Which of these steps are valid? Checking proposed lower bounds for the ³S° energy of Rh³⁹⁺

In Rh³⁹⁺, N = 6 electrons move around a fixed nucleus of charge Z = 45. In atomic units their nonrelativistic Hamiltonian is H = Σ h_i + Σ 1/r_ij, with h = −½∇² − Z/r and the second sum over the 15 pairs. We bound E, the lowest energy with total spin S = 1, orbital angular momentum L = 0 and odd parity, in the continuum and not just in a basis set. H conserves those and the z components of S and L, so we fix them all. States and levels of H always mean those of this sector. Working is shown rounded, but the final bounds have been verified in interval arithmetic from the exact integrals. Bounds on E are rounded outwards, and other bounds may be too. Some working uses unrounded values, so its last digits may not match, and a number printed as zero may only be small.

Shells and pairs
The levels of h are −Z²/2n², which is −1012.5 for the K shell (1s) and −253.125 for the L shell (2s and 2p). Call everything orthogonal to them external, or X. There h ≥ −Z²/18 = −112.5. The lowest occupation of the shells is K²L⁴, with a one-electron energy of −(3/2)Z² = −3037.5. Its only ³S° term comes from the configuration 1s² 2s 2p³. Call it Φ. Here are the hydrogenic pair states, with the mean number of pairs that Φ has in each.
pair | number | ⟨r₁₂⟩ | ⟨1/r₁₂⟩
1s² ¹S | 1 | 0.04861 | 28.12
1s2s ¹S | 1/2 | 0.1371 | 10.43
1s2s ³S | 3/2 | 0.1391 | 8.457
1s2p ¹P° | 3/2 | 0.1135 | 11.69
1s2p ³P° | 9/2 | 0.1196 | 10.16
2s² ¹S | 0 | 0.1881 | 6.768
2s2p ¹P° | 2 | 0.1495 | 8.613
2s2p ³P° | 1 | 0.1979 | 5.977
2p² ¹S | 0 | 0.1518 | 9.756
2p² ³P | 3 | 0.1604 | 7.383
2p² ¹D | 0 | 0.1570 | 8.332
The pairs 2s² ¹S and 2p² ¹S have the same symmetry. The element between them is 0.04195 for r₁₂.

The upper bound
Summed over the pairs, the repulsion is 28.12 + (1/2)·10.43 + (3/2)·8.457 + (3/2)·11.69 + (9/2)·10.16 + 2·8.613 + 5.977 + 3·7.383 = 154.6, so the hydrogenic state has the energy −2882.9. With Z − q in place of Z in its orbitals, it has −(3/2)(Z² − q²) + 3.436(Z − q). That is least at q = 1.15, and gives E ≤ −2884.8. Hydrogenic orbitals with the separate charges 44.6 for 1s, 43.3 for 2s and 42.5 for 2p, made orthogonal in order of n, give E ≤ −2886.1.

A valid lower bound to start from
Bazley's inequality says that 1/r₁₂ ≥ Π(Π r₁₂ Π)⁻¹Π for any projector Π on pair states. For each pair we may choose Π according to where the other electrons are, since that commutes with everything that acts on the pair. Take Π to project on the KK, KL or LL pair states, whichever makes the number of K electrons 2. The resulting Hamiltonian conserves the occupation of the shells. With two K electrons, each pair within the K and L shells keeps a repulsion of 1/⟨r₁₂⟩. The exception is 2s² ¹S with 2p² ¹S, whose 2 × 2 matrix has to be inverted. That gives them 5.665 and 7.019, with −1.565 between them. All other pairs keep nothing.

Φ keeps a repulsion of 20.57 + (1/2)·7.293 + (3/2)·7.187 + (3/2)·8.809 + (9/2)·8.362 + 2·6.690 + 5.053 + 3·6.234 = 123.0, which gives an energy of −2914.5. Each other occupation that occurs in the sector has a floor under its energy.
occupation | one-electron energy ≥ | lowest term | repulsion kept | floor
K²L³X | −2896.9 | 1s² 2s² 2p with 1s² 2p³ ²P° | 82.8 | −2814.1
K²L²X² | −2756.2 | 1s² 2s² with 1s² 2p² ¹S | 54.7 | −2701.5
Of the remaining occupations that symmetry doesn't rule out, K²LX³ has the lowest floor, −2580.6.
So −2914.6 ≤ E ≤ −2886.1. Here, as exercises, are some proposals for other steps that a proof might take. We set them knowing the answers, and any of them may be wrong on purpose. An operator inequality has to hold in every state, so one test function can refute it, but only an argument can confirm it.

Proposal 1
Let the pair state ψ = 2p² ³P keep more, at the price of an attraction in every other pair state: 1/r₁₂ ≥ 6.34|ψ⟩⟨ψ| − κ(1 − |ψ⟩⟨ψ|), with κ = 3.
Check: This gives up 7.383 − 6.34 = 1.04 in ψ. Test it on f = [1 + c(r₁₂ − ⟨r₁₂⟩)]ψ, which keeps the electrons further apart and has ⟨ψ|f⟩ = 1. With u = ⟨r₁₂⟩⟨1/r₁₂⟩ − 1 = 0.184, its repulsion is ⟨1/r₁₂⟩ − 2cu + c²u⟨r₁₂⟩, and its weight outside ψ is c² times the variance of r₁₂, which is 0.00390. At the worst c, 4.47, we find that ψ must give up at least 0.184²/(0.184·0.160 + 3·0.00390) = 0.824. The step passes that test, but a test is no proof. For a sufficient condition, the Schur complement shows that it is enough to give up 1/(1/Δ + κ/σ²), where Δ = ⟨1/r₁₂⟩ − 1/⟨r₁₂⟩ = 1.15 and σ² = 13.0 is the variance of 1/r₁₂. That comes to 0.908, so the step is valid.

Proposal 2
Turn a pair term into a one-electron term. If there are n L electrons, the number of pairs among them is at least 2.5n − 4.5.
Check: There are n(n − 1)/2 pairs. In Φ that is 6, against 5.5. Completing the square for any real n would need the constant 3²/2 = 4.5. But n is a whole number, and 2.5n − n(n − 1)/2 is then at most 4.5, which it reaches at n = 3. So the step is valid.

Proposal 3
For the pair state ψ = 1s2p ³P°, use 1/r₁₂ ≥ w|ψ⟩⟨ψ| with w = ⟨r₁₂⟩/⟨r₁₂²⟩.
Check: Here w = 0.1196/0.01684 = 7.10. The sharpest test is the function f = r₁₂ψ, for which the left side is ⟨f|1/r₁₂|f⟩ = ⟨r₁₂⟩ = 0.120 and the right side is w⟨r₁₂⟩² = 0.102. So the step is valid, and follows from Bazley's inequality, which keeps 1/0.1196 = 8.36.

Proposal 4
Give both ψ = 2s2p ¹P° and the excited pair ψ′ = 2s3p ¹P° some repulsion, with 1/r₁₂ ≥ 6.37|ψ⟩⟨ψ| + 3|ψ′⟩⟨ψ′|.
Check: The mean distances are 0.1495 and 0.3037, whose inverses are 6.69 and 3.29, so each term would be valid alone. But the two states have the same symmetry, and r₁₂ has an element of size 0.0189 between them. The sum is valid exactly if the 2 × 2 matrix of r₁₂ is at most diag(1/6.37, 1/3). The diagonal margins are 0.00751 and 0.0296, and their geometric mean, 0.0149, has to be at least that element. So the step is false. The second coefficient would have to come down to 1/(0.3037 + 0.0189²/0.00751) = 2.85.

Proposal 5
Keep part of the repulsion in all the other pair states too. With ψ = 1s2s ¹S, V = 1/r₁₂ and Q = 1 − |ψ⟩⟨ψ|, use V ≥ 3.94|ψ⟩⟨ψ| + 0.4QVQ.
Check: Bazley's loss Δ = 10.43 − 1/0.1371 = 3.14 is a Schur complement: it is what the coupling QVψ costs when all of QVQ is there to resist it. With only 0.6 of QVQ left, the cost is Δ/0.6 = 5.23, and it is reached by f = [1 + c(r₁₂ − ⟨r₁₂⟩)]ψ with c = 1/(0.6⟨r₁₂⟩) = 12.2. So ψ can keep up to 5.200, and the step is valid.

Proposal 6
Use a mean field. Let σ be 5/6 of the spherically averaged density of Φ, and U its potential. Since Coulomb energies are positive, Σ 1/r_ij ≥ Σ U(r_i) − ½∫σU.
Check: The whole density has the classical energy J = 203. So in Φ the right side has the mean (2·5/6 − 25/36)J = 197, and the left side 155. So the step is false. The positive quantity includes each electron's energy with itself, which is infinite for a point. Onsager's repair spreads each electron over a sphere of radius a, averages U over it, and subtracts N/2a.